Four neutrons in the 0i13/2 shell with a Gaussian force: bounds on the lowest I = 5 level

Four neutrons occupy one j = 13/2 orbit, a finite basis of 14 states, as in the simplest model of ¹⁸⁶Pb on a ¹⁸²Pb core. In MeV,
H = −2 n₀ − 0.92 n₂ − 0.36 n₄ − 0.13 n₆ + 0.02 n₈ + 0.16 n₁₀ + 0.3 n₁₂,
where n_J counts the pairs of angular momentum J = 0, 2, …, 12. The pair energies come, scaled and rounded, from an attraction ∝ exp(−r²/μ²) in even partial waves, and a repulsion half as strong in odd ones, with μ = 1 in units of the oscillator length. Bound E, the lowest of the three levels with total spin I = 5.

Bounds are rounded outwards (lower ones down, upper ones up), and the certificate's collected terms down. Gaps and percentages come from the printed numbers.

⟨H⟩ depends only on the mean n_J ≥ 0, so minimizing it under any conditions that every state obeys bounds E from below. There are 4·3/2 = 6 pairs, so E ≥ 6·(−2) = −12. Written as a sum over pairs, I² fixes X = 6 n₂ + 20 n₄ + 42 n₆ + 72 n₈ + 110 n₁₀ + 156 n₁₂ at I(I + 1) + 4·2·j(j + 1) = 30 + 390 = 420. These sum rules give −5.81, at n₀ = 43/13 and n₁₂ = 35/13.

The square of the rank-k multipole operator (k = 2, …, 13) can't be negative. Recoupled into pairs, it is G_k = 4 + 2 Σ R_k(J) n_J ≥ 0, with R_k(J) = −14{13/2 13/2 J; 13/2 13/2 k} (a 6j symbol). With v particles unpaired (the seniority), the quasi-spin Casimir gives n₀ = (4 − v)(12 − v)/28. Only v = 4 occurs here, so n₀ = 0.

Of these 13 inequalities the minimum violates seven. Each step imposes the violated one that raises the bound most. Only the closest runners-up are named, and bounds come from the unrounded minima.
1. Imposing n₀ ≤ 0 gives E ≥ −2.40, at n₂ = 86/25 and n₁₂ = 64/25. In its place, G₁₃ (which was −2.6) would give −3.47, G₃ (which was −4.5) would give −3.73 and G₅ (which was −4.8) would give −4.39.
2. G₃ = 4 − (48620 n₀ + 31603 n₂ + 2105 n₄ − 19994 n₆ − 16654 n₈ + 10725 n₁₀ + 17303 n₁₂)/24310 is −39/17 there. Imposing G₃ ≥ 0 gives E ≥ −1.87, at n₂ ≈ 2.696, n₈ ≈ 1.329 and n₁₂ ≈ 1.975. In its place, G₁₃ (which was −0.47) would give −2.14.
Now all 13 hold. For a certificate, subtract the conditions with rounded multipliers, collect terms, and give all 6 pairs the lowest coefficient:
H ≥ H − 0.873 (−n₀) − 0.234 G₃ − 0.00722 (X − 420)
≥ 2.096 − 0.659 n₀ − 0.660 n₂ − 0.485 n₄ − 0.626 n₆ − 0.661 n₈ − 0.531 n₁₀ − 0.660 n₁₂
≥ 2.096 − 6·0.661 ≥ −1.87.
Leaving out one group at a time, the linear program falls to −3.11 without seniority and to −2.40 without the odd-rank G_k, and can spare the even-rank G_k.

Trial states in this sector bound E from above. One of greatest G₂, with n_J ≈ 0, 0.80, 1.44, 0.54, 0.92, 1.32, 0.98, gives E ≤ −0.80. The best I = 5 vector in 43 determinants (10 ms), with n_J ≈ 0, 0.97, 1.14, 0.53, 1.06, 1.45, 0.85, gives E ≤ −0.85. The best vector's excess of 1.02 MeV over −1.87 comes from the certificate's terms (multiplier times value in the unrounded state), led by 0.234·2.56 for G₃ (59%), 0.176·1.14 for n₄ (20%) and 0.13·1.45 for n₁₀ (18%).

For O of the form a†a†a† (T1) or a†a†a (T2), the three-body terms of O†O + OO† ≥ 0 cancel, which leaves 34 matrix conditions on the n_J, of size ≤ 7. Step 2 violates 14, above all T2 at rank 7/2. That one implies −54 n₀ − 55 n₂ + 183 n₄ + 82 n₆ − 20 n₈ + 96 n₁₀ − 28 n₁₂ ≥ 0, where step 2 has −230, and this cut alone gives −1.72. With all 34, a minimum (uncertified) has n_J ≈ 0, 2.03, 0.48, 1.05, 0.22, 0.17, 2.05.
conditions | E ≥ | gap | time
sum rules | −5.81 | 216% | <1 ms
linear program | −1.87 | 44% | <1 ms
+ T1 | −1.87 | 44% | 20 ms
+ T2 | −1.54 | 30% | 60 ms
Gaps to the upper bound are shares of the 2.3 MeV spread of the pair energies. So −1.54 ≤ E ≤ −0.85 MeV, with the lower bound from the T2 row, whose own certificate isn't printed.

Nearby spins have these numbers of levels, two lower bounds and upper bound.
I | levels | linear program | + T1, T2 | E ≤
0 | 2 | −3.37 | −3.35 | −3.34
2 | 4 | −2.62 | −2.37 | −2.25
3 | 1 | −2.00 | −1.65 | −0.81
4 | 5 | −2.52 | −2.28 | −1.72
5 | 3 | −1.87 | −1.54 | −0.85
6 | 5 | −2.36 | −2.13 | −1.48
7 | 3 | −1.68 | −1.36 | −0.68
8 | 6 | −2.14 | −1.90 | −1.32
The ground state lies at or below −3.34. Run on all 19 possible spins, listed or not, the linear program proves that it has I = 0, the least bound among the rest being −2.62 at I = 2.